Thermal magnetization of the spin-½ transverse-field Ising ferromagnet on the diamond lattice at T = 6

The infinite diamond lattice has sites A and B in each cell (x,y,z). The bonds are A–B, A–B(−1,0,0), A–B(0,−1,0), A–B(0,0,−1) and their translates, where a bare letter means cell 0. Each site has Pauli matrices X, Y, Z, and H is the sum of −XᵢXⱼ over bonds and −Zᵢ over sites. Bound ⟨Z₁⟩, where spin 1 is on A, in any equilibrium state at temperature T = 6 that has all of H's symmetries.

Bounds are rounded outwards (lower ones down, upper ones up), unless marked "about". Gaps come from the printed numbers.

In equilibrium no local operator a can lower the free energy, which gives the energy–entropy balance ⟨a†[H,a]⟩/T ≥ ⟨a†a⟩ ln(⟨a†a⟩/⟨aa†⟩). The right side is convex, and so at least its tangent (1 + t)⟨a†a⟩ − c⟨aa†⟩ whenever c ≥ eᵗ.

Number the nearby sites 2 = B, 3 = B(−1,0,0), 4 = B(0,−1,0), 5 = B(0,0,−1), 6 = A(1,0,0), 7 = A(0,1,0), 8 = A(0,0,1). Then [H, X₁] = −2iY₁ and [H, Z₁] = 2iY₁X₂ + 2iY₁X₃ + 2iY₁X₄ + 2iY₁X₅, and so on. Symmetry, with complex conjugation, reduces the averages needed below to m₁ = ⟨Z₁⟩, m₂ = ⟨X₁X₂⟩, m₃ = ⟨Y₁Y₂⟩, m₄ = ⟨Z₁Z₂⟩, m₅ = ⟨Z₁X₂X₃⟩, m₆ = ⟨X₂X₃⟩ and m₇ = ⟨X₁X₂Z₃⟩. Each inequality is scaled to whole numbers.

For a lower bound:
a = X₂ has ⟨a†a⟩ = 1, ⟨aa†⟩ = 1 and ⟨a†[H,a]⟩ = 2m₁, and with t = 0, c = 1 gives m₁ ≥ 0.
So m₁ ≥ 0.

For an upper bound:
a = X₂ − iY₂ − iY₁Z₂ + iZ₁Y₂ has ⟨a†a⟩ = 4 − 2m₂ − 2m₃ − 2m₄, ⟨aa†⟩ = 4 − 4m₁ − 2m₂ + 2m₃ + 2m₄ and ⟨a†[H,a]⟩ = 4 + 2m₁ + 30m₂ − 2m₃ − 4m₄ + 6m₅ − 24m₆ − 12m₇, and with t = 1/4, c = 9/7 gives 34 − 202m₁ + 207m₂ + 199m₃ + 185m₄ + 42m₅ − 168m₆ − 84m₇ ≥ 0.
a = X₂ − X₁ + iY₁Z₂ − iZ₁Y₂ has ⟨a†a⟩ = 4 − 4m₂ + 4m₃ + 4m₄, ⟨aa†⟩ = 4 − 4m₂ − 4m₃ − 4m₄ and ⟨a†[H,a]⟩ = 16m₁ + 24m₂ − 24m₆, and with t = 1/4, c = 9/7 gives 3 + 56m₁ + 81m₂ − 213m₃ − 213m₄ − 84m₆ ≥ 0.
a = X₂ − iY₂ + X₁ − iY₁ has ⟨a†a⟩ = 4 + 4m₁ + 2m₂ + 2m₃, ⟨aa†⟩ = 4 − 4m₁ + 2m₂ + 2m₃ and ⟨a†[H,a]⟩ = 8 + 4m₁ + 20m₂ + 4m₃ − 4m₄ − 12m₅, and with t = 1/2, c = 5/3 gives 6 − 36m₁ + 11m₂ + 3m₃ − 2m₄ − 6m₅ ≥ 0.
a = X₂ − iY₂ − X₁Z₂ has ⟨a†a⟩ = 3 + 2m₁ + 2m₂, ⟨aa†⟩ = 3 − 2m₁ − 2m₂ and ⟨a†[H,a]⟩ = 8 + 8m₁ + 18m₂ + 2m₃ + 6m₅ + 12m₆, and with t = 1, c = 11/4 gives 43 − 98m₁ − 78m₂ + 4m₃ + 12m₅ + 24m₆ ≥ 0.
a = X₁X₂ − iX₁Y₂ − iY₁X₂ − Y₁Y₂ has ⟨a†a⟩ = 4 + 8m₁ + 4m₄, ⟨aa†⟩ = 4 − 8m₁ + 4m₄ and ⟨a†[H,a]⟩ = 16 + 32m₁ + 28m₂ − 4m₃ + 16m₄ + 24m₇, and with t = 1, c = 11/4 gives 17 − 98m₁ + 14m₂ − 2m₃ + 17m₄ + 12m₇ ≥ 0.
Added with weights 2, 3, 70, 22, 24, these make 1851 − 7264m₁ + 47m₂ + 9m₃ − m₄ − 72m₅ − 60m₆ + 120m₇ ≥ 0. As no m exceeds 1 in size, m₁ ≤ 135/454, about 0.297.

Imposing this for every a on k connected sites, at 12 equally spaced t up to ±0.6875, with stationarity and positive density matrices on k + 1 sites, is a semidefinite program. Gaps are relative to the last interval's midpoint, 0.163.
k | shapes of k sites | unknown averages | m₁ ≥ | m₁ ≤ | gap | time
1 | 1 | 4 | 0.075 | 0.299 | 137% | 0.08 s
2 | 1 | 12 | 0.118 | 0.207 | 55% | 0.1 s
3 | 1 | 74 | 0.129 | 0.196 | 41% | 1 s

At k = 3, the range is [−0.917, 0.917] without the balance inequalities, [0.129, 0.340] with only the negative t, [0.113, 0.196] with only the positive t, and [0.126, 0.199] with four t up to ±0.5625. Leaving out stationarity gives [0.125, 0.199]. At other temperatures, with the t spaced to suit, it is [0.039, 0.044] at T = 24, [0.074, 0.091] at T = 12, [0.193, 0.392] at T = 3 and [0.227, 0.644] at T = 3/2.